He⁺ beside a point charge of −3 at a separation of 4: a moment bootstrap for the energy, and which identities to add

An electron moves around two fixed point charges on the z axis: A, of charge 2, at z = −2, and B, of charge −3, at z = 2. Its distances are a from A and b from B. E is the ground-state energy. In atomic units, without the constant Coulomb energy between A and B,
  H = −∇²/2 + V, with V = 3/b − 2/a.
A large variational calculation gives E ≈ −1.25493 (computed), and the continuum starts at 0. The task is to prove a lower bound without a basis set.

Use the prolate spheroidal coordinates λ = (a + b)/4 and μ = (a − b)/4, and let p = λ² − μ², so that λ ≥ 1, −1 ≤ μ ≤ 1 and V = λ/(2p) + 5μ/(2p). The lowest state is unique and has no nodes, so it is a function of λ and μ. With Δ = ∇²,
  |∇λ|² = (λ² − 1)/(4p), |∇μ|² = (1 − μ²)/(4p), ∇λ·∇μ = 0, Δλ = λ/(2p), Δμ = −μ/(2p).

Let ψ be the lowest state, ⟨X⟩ the mean of X with weight |ψ|², and g = ∇ ln ψ. For any function f, ⟨f(H − E)⟩ = 0, which after integrating by parts reads
  ⟨f|g|²/2 + f(V − E) − Δf/4⟩ = 0.
For any vector field Y, integrating by parts gives
  ⟨Y·g + div Y/2⟩ = 0,
where div(h∇v) = ∇h·∇v + hΔv. Here Y and ∇f must stay bounded near the charges, have no jumps, and grow at most like a power, so that no boundary term is left. The bootstrap keeps a few of these identities, forgets that they come from a wave function, and allows any probability distribution of the configuration and of g that satisfies them. The bound is the lowest energy of any allowed distribution. An identity that this distribution already satisfies can't improve it alone. One that it violates may not either, if other distributions tie with it. To prove a bound, add the identities with multipliers, so that f and Y become sums. Completing the square in g gives
  ⟨f(V − E) − Δf/4 + div Y/2 − |Y|²/(2f)⟩ ≤ 0, provided that f ≥ 0.
So if the function in these brackets is nowhere negative with E₀ in place of E, then (E − E₀)⟨f⟩ ≥ 0, and E ≥ E₀. “Proved” means that this was verified rigorously for all configurations by Bernstein subdivision. Proved bounds are rounded down, and the gaps and their percentages come from the bounds and E as printed. Limits are for ε → 0⁺, and a vanishing probability can still add to a mean that is large there. The distributions are rounded, so they meet even the kept identities only to within about 3% of their terms.

Each round scans a list of 28 simple identities for single additions, taking each f with its matching Y. It also looks for groups, by adding all the identities up to some degree and, if they gain, dropping the least useful in turn. It sets aside additions that gain too little, are numerically doubtful, or would bring more than 6 new identities or 17 in all. Of the rest it keeps the one with the largest estimate of ln(old gap/new gap)/(n + 1), even if another has a better bound. Here n is the number of identities added, and the gap is to the computed E. Any other additions shown are picked afterwards, and only if their bounds are worse and don't nearly tie. The tests on the distributions also come afterwards, and play no part in the choice.

Start with (1) and (2):
  (1) f = 1: ⟨|g|²⟩/2 + ⟨λ/p⟩/2 + 5⟨μ/p⟩/2 − E = 0.
  (2) Y = ∇λ: ⟨∇λ·g⟩ + ⟨λ/p⟩/4 = 0.
With f = 1 and Y = 8∇λ, E ≥ −8 is proved, which leaves a gap of 6.7 to the computed E.
The allowed distribution with the lowest energy is about this one (computed), which no wave function has:
  probability 1 at λ = 1/ε + 1, μ = 0 (far away, in the midplane), with g = −8∇λ
  probability 16ε at λ = 1, μ = ε − 1 (at A), with g = −8∇λ

Round 1. Some of the candidate identities, tested on this distribution with E = −8:
  (3) f = μ: ⟨μ|g|²⟩/2 + ⟨μ/p⟩/8 + ⟨λμ/p⟩/2 + 5⟨μ²/p⟩/2 − E⟨μ⟩ = 0.
    Here the left side is 0 − 1.0 − 4.0 + 20.0 + 0 ≈ 15.0.
  (4) Y = μ∇λ: ⟨μ∇λ·g⟩ + ⟨λμ/p⟩/4 = 0.
    Here the left side is 0 − 2.00 ≈ −2.00.
  (5) Y = μ∇μ: ⟨μ∇μ·g⟩ + ⟨1/p⟩/8 − 3⟨μ²/p⟩/8 = 0.
    Here the left side is 0 + 1.00 − 3.00 ≈ −2.00.
  (6) Y = ∇μ: ⟨∇μ·g⟩ − ⟨μ/p⟩/4 = 0.
    Here the left side is 0 + 2.00 ≈ 2.00.
  (7) f = λ: ⟨λ|g|²⟩/2 − ⟨λ/p⟩/8 + ⟨λ²/p⟩/2 + 5⟨λμ/p⟩/2 − E⟨λ⟩ = 0.
    Here the left side tends to +∞.
Adding identities to those kept so far would give (computed):
  (3) and (4): E ≥ −7.514
  (5): E ≥ −1.898
  (6): E ≥ −1.646
  (3), (6) and (7): E ≥ −1.260
  (4): no gain (meaning under about 1% of what is left to gain)
Keep (3), (6) and (7). Leaving one of them out would give, for example (computed):
  (3) and (6) alone: E ≥ −1.646
With f = 1 + 0.104λ − 0.117μ and Y = 4.7716∇λ + 4.995∇μ, E ≥ −1.2607 is proved, which leaves a gap of 0.0058.
The allowed distribution with the lowest energy is about this one (computed), which no wave function has:
  probability 0.44 at λ = 1.35, μ = −0.7 (1.3 from A), with g = −3.9∇λ − 4.09∇μ
  probability 0.31 at λ = 1.193, μ = −1 (on the axis, 0.39 from A), with g = −3.84∇λ − 4.02∇μ
  probability 0.25 at λ = 1, μ = −0.85 (between A and B, 0.30 from A), with g = −3.96∇λ − 4.15∇μ

Round 2. Some of the candidate identities, tested on this distribution with E = −1.2607:
  (8) Y = λ∇μ: ⟨λ∇μ·g⟩ − ⟨λμ/p⟩/4 = 0.
    Here the left side is −0.492 + 0.488 ≈ −0.004.
  (5) as above.
    Here the left side is 0.341 + 0.245 − 0.579 ≈ 0.007.
  (9) Y = μ²∇μ: ⟨μ²∇μ·g⟩ + ⟨μ/p⟩/4 − ⟨μ³/p⟩/2 = 0.
    Here the left side is −0.272 − 0.432 + 0.699 ≈ −0.005.
  (10) Y = λμ∇λ: ⟨λμ∇λ·g⟩ + 3⟨λ²μ/p⟩/8 − ⟨μ/p⟩/8 = 0.
    Here the left side is 0.605 − 0.836 + 0.216 ≈ −0.015.
  (11) f = μ²: ⟨μ²|g|²⟩/2 − ⟨1/p⟩/8 + 3⟨μ²/p⟩/8 + ⟨λμ²/p⟩/2 + 5⟨μ³/p⟩/2 − E⟨μ²⟩ = 0.
    Here the left side is 1.39 − 0.25 + 0.58 + 0.87 − 3.50 + 0.89 ≈ −0.02.
  (12) Y = μ²∇λ: ⟨μ²∇λ·g⟩ + ⟨λμ²/p⟩/4 = 0.
    Here the left side is −0.427 + 0.436 ≈ 0.009.
Adding identities to those kept so far would give (computed):
  (8): no gain
  (5), (8) and (9): E ≥ −1.2574
  (10): E ≥ −1.2603
  (11) and (12): no gain
  (9): no gain
Keep (5), (8) and (9). Leaving one of them out would give, for example (computed):
  (5) and (8) alone: E ≥ −1.2595
  (5) and (9) alone: E ≥ −1.2601
With f = 1 + 0.09λ − 0.019μ and Y = 4.368∇λ + (4.83 + 0.3λ + 0.82μ + 0.23μ²)∇μ, E ≥ −1.2575 is proved, which leaves a gap of 0.0026.
The allowed distribution with the lowest energy is about this one (computed), which no wave function has:
  probability 0.602 at λ = 1.268, μ = −0.93 (0.68 from A), with g = −3.86∇λ − 4.11∇μ
  probability 0.17 at λ = 1.302, μ = −0.63 (1.3 from A), with g = −3.87∇λ − 4.25∇μ
  probability 0.13 at λ = 1, μ = −0.62 (between A and B, 0.76 from A), with g = −3.96∇λ − 4.27∇μ
  probability 0.098 at λ = 1, μ = −0.94 (between A and B, 0.12 from A), with g = −3.94∇λ − 4.12∇μ

Round 3. Some of the candidate identities, tested on this distribution with E = −1.2575:
  (11) as above.
    Here the left side is 1.43 − 0.25 + 0.59 + 0.89 − 3.59 + 0.91 ≈ −0.02.
  (12) as above.
    Here the left side is −0.446 + 0.445 ≈ −0.001.
  (13) Y = λ∇λ: ⟨λ∇λ·g⟩ + 3⟨λ²/p⟩/8 − ⟨1/p⟩/8 = 0.
    Here the left side is −0.717 + 0.967 − 0.249 ≈ 0.001.
  (14) f = λ²: ⟨λ²|g|²⟩/2 + ⟨1/p⟩/8 − 3⟨λ²/p⟩/8 + ⟨λ³/p⟩/2 + 5⟨λ²μ/p⟩/2 − E⟨λ²⟩ = 0.
    Here the left side is 2.94 + 0.25 − 0.97 + 1.50 − 5.68 + 1.87 ≈ −0.09.
  (15) Y = λ²∇μ: ⟨λ²∇μ·g⟩ − ⟨λ²μ/p⟩/4 = 0.
    Here the left side is −0.563 + 0.568 ≈ 0.005.
  (4) as above.
    Here the left side is 0.498 − 0.496 ≈ 0.002.
  (16) f = λ³: ⟨λ³|g|²⟩/2 + 3⟨λ/p⟩/8 − 3⟨λ³/p⟩/4 + ⟨λ⁴/p⟩/2 + 5⟨λ³μ/p⟩/2 − E⟨λ³⟩ = 0.
    Here the left side is 3.62 + 0.84 − 2.25 + 1.76 − 6.60 + 2.30 ≈ −0.33.
Adding identities to those kept so far would give (computed):
  (11) and (12): E ≥ −1.25733
  (4): no gain
  (15): no gain
  (13), (14), (15) and (16): E ≥ −1.25532
  (13): E ≥ −1.25727
Keep (13), (14), (15) and (16). Leaving one of them out would give, for example (computed):
  (13), (14) and (15) alone: E ≥ −1.25724
  (13), (14) and (16) alone: E ≥ −1.25608
With f = 1 + 0.1471λ − 0.00325μ − 0.076λ² + 0.011λ³ and Y = (4.55381 − 0.3λ)∇λ + (4.83397 + 0.4λ + 0.872μ − 0.15λ² + 0.23μ²)∇μ, E ≥ −1.25534 is proved, which leaves a gap of 0.00041.
The allowed distribution with the lowest energy is about this one (computed), which no wave function has:
  probability 0.548 at λ = 1.17, μ = −0.93 (0.48 from A), with g = −3.86∇λ − 4.12∇μ
  probability 0.2 at λ = 1.342, μ = −0.64 (1.4 from A), with g = −3.81∇λ − 4.26∇μ
  probability 0.12 at λ = 1, μ = −0.61 (between A and B, 0.78 from A), with g = −3.92∇λ − 4.28∇μ
  probability 0.07 at λ = 1.8, μ = −1 (on the axis, 1.6 from A), with g = −3.7∇λ − 4.08∇μ
  probability 0.062 at λ = 1, μ = −0.94 (between A and B, 0.12 from A), with g = −3.92∇λ − 4.12∇μ

Round 4. Some of the candidate identities, tested on this distribution with E = −1.25534:
  (17) f = λμ: ⟨λμ|g|²⟩/2 + ⟨λ²μ/p⟩/2 + 5⟨λμ²/p⟩/2 − E⟨λμ⟩ = 0.
    Here the left side is −2.00 − 1.13 + 4.44 − 1.29 ≈ 0.02.
  (10) as above.
    Here the left side is 0.632 − 0.851 + 0.219 ≈ 0.000.
  (18) Y = λ²∇λ: ⟨λ²∇λ·g⟩ + ⟨λ³/p⟩/2 − ⟨λ/p⟩/4 = 0.
    Here the left side is −0.94 + 1.50 − 0.56 ≈ 0.00.
  (19) Y = μ³∇μ: ⟨μ³∇μ·g⟩ + 3⟨μ²/p⟩/8 − 5⟨μ⁴/p⟩/8 = 0.
    Here the left side is 0.228 + 0.590 − 0.819 ≈ −0.001.
Adding identities to those kept so far would give (computed):
  (10) and (17): E ≥ −1.25531
  (18): no gain
  (19): E ≥ −1.25509
Keep (19). With f = 1 + 0.14157λ − 0.00369μ − 0.072λ² + 0.01λ³ and Y = (4.54486 − 0.3λ)∇λ + (4.903566 + 0.397λ + 1.1344μ − 0.15λ² + 0.537μ² + 0.12μ³)∇μ, E ≥ −1.255093 is proved, which leaves a gap of 0.00016.
The allowed distribution with the lowest energy is about this one (computed), which no wave function has:
  probability 0.549 at λ = 1.234, μ = −0.85 (0.77 from A), with g = −3.84∇λ − 4.15∇μ
  probability 0.14 at λ = 1, μ = −0.87 (between A and B, 0.26 from A), with g = −3.92∇λ − 4.15∇μ
  probability 0.12 at λ = 1.1, μ = −1 (on the axis, 0.20 from A), with g = −3.88∇λ − 4.09∇μ
  probability 0.067 at λ = 1.8, μ = −1 (on the axis, 1.6 from A), with g = −3.7∇λ − 4.07∇μ
  probability 0.062 at λ = 1, μ = −0.5 (between A and B, 1.0 from A), with g = −3.93∇λ − 4.35∇μ
  probability 0.062 at λ = 1.38, μ = −0.5 (1.8 from A), with g = −3.8∇λ − 4.34∇μ

Round 5. Some of the candidate identities, tested on this distribution with E = −1.255093:
  (20) Y = λμ∇μ: ⟨λμ∇μ·g⟩ + ⟨λ/p⟩/8 − 3⟨λμ²/p⟩/8 = 0.
    Here the left side is 0.388 + 0.280 − 0.661 ≈ 0.007.
  (10) as above.
    Here the left side is 0.623 − 0.845 + 0.218 ≈ −0.004.
  (21) Y = λμ²∇λ: ⟨λμ²∇λ·g⟩ + 3⟨λ²μ²/p⟩/8 − ⟨μ²/p⟩/8 = 0.
    Here the left side is −0.558 + 0.757 − 0.195 ≈ 0.004.
Adding identities to those kept so far would give (computed):
  (20): no gain
  (10): E ≥ −1.255082
  (21): E ≥ −1.255050
Keep (21). With f = 1 + 0.12636λ − 0.006687μ − 0.0736λ² + 0.01λ³ and Y = (4.549674 − 0.333λ − 0.046λμ²)∇λ + (4.839524 + 0.508λ + 1.09737μ − 0.27λ² + 0.522μ² + 0.116μ³)∇μ, E ≥ −1.255055 is proved, which leaves a gap of 0.00013.

Round 6. Adding identities to those kept so far would give (computed):
  (10) and (17): E ≥ −1.255024
  (20): E ≥ −1.255033
  (12): E ≥ −1.255013
  (10): no gain
  (4): no gain
Keep (12). With f = 1 + 0.141894λ − 0.000147μ − 0.0755λ² + 0.0106λ³ and Y = (4.476803 − 0.27λ + 0.08μ² − 0.063λμ²)∇λ + (4.74111 + 0.643λ + 1.1465μ − 0.25λ² + 0.537μ² + 0.12μ³)∇μ, E ≥ −1.255016 is proved, which leaves a gap of 0.000086.
One more round was tried, but did not end in a better proved bound.

With 15 identities, the gap is 0.0013% of the first one, and 0.0069% of the binding energy.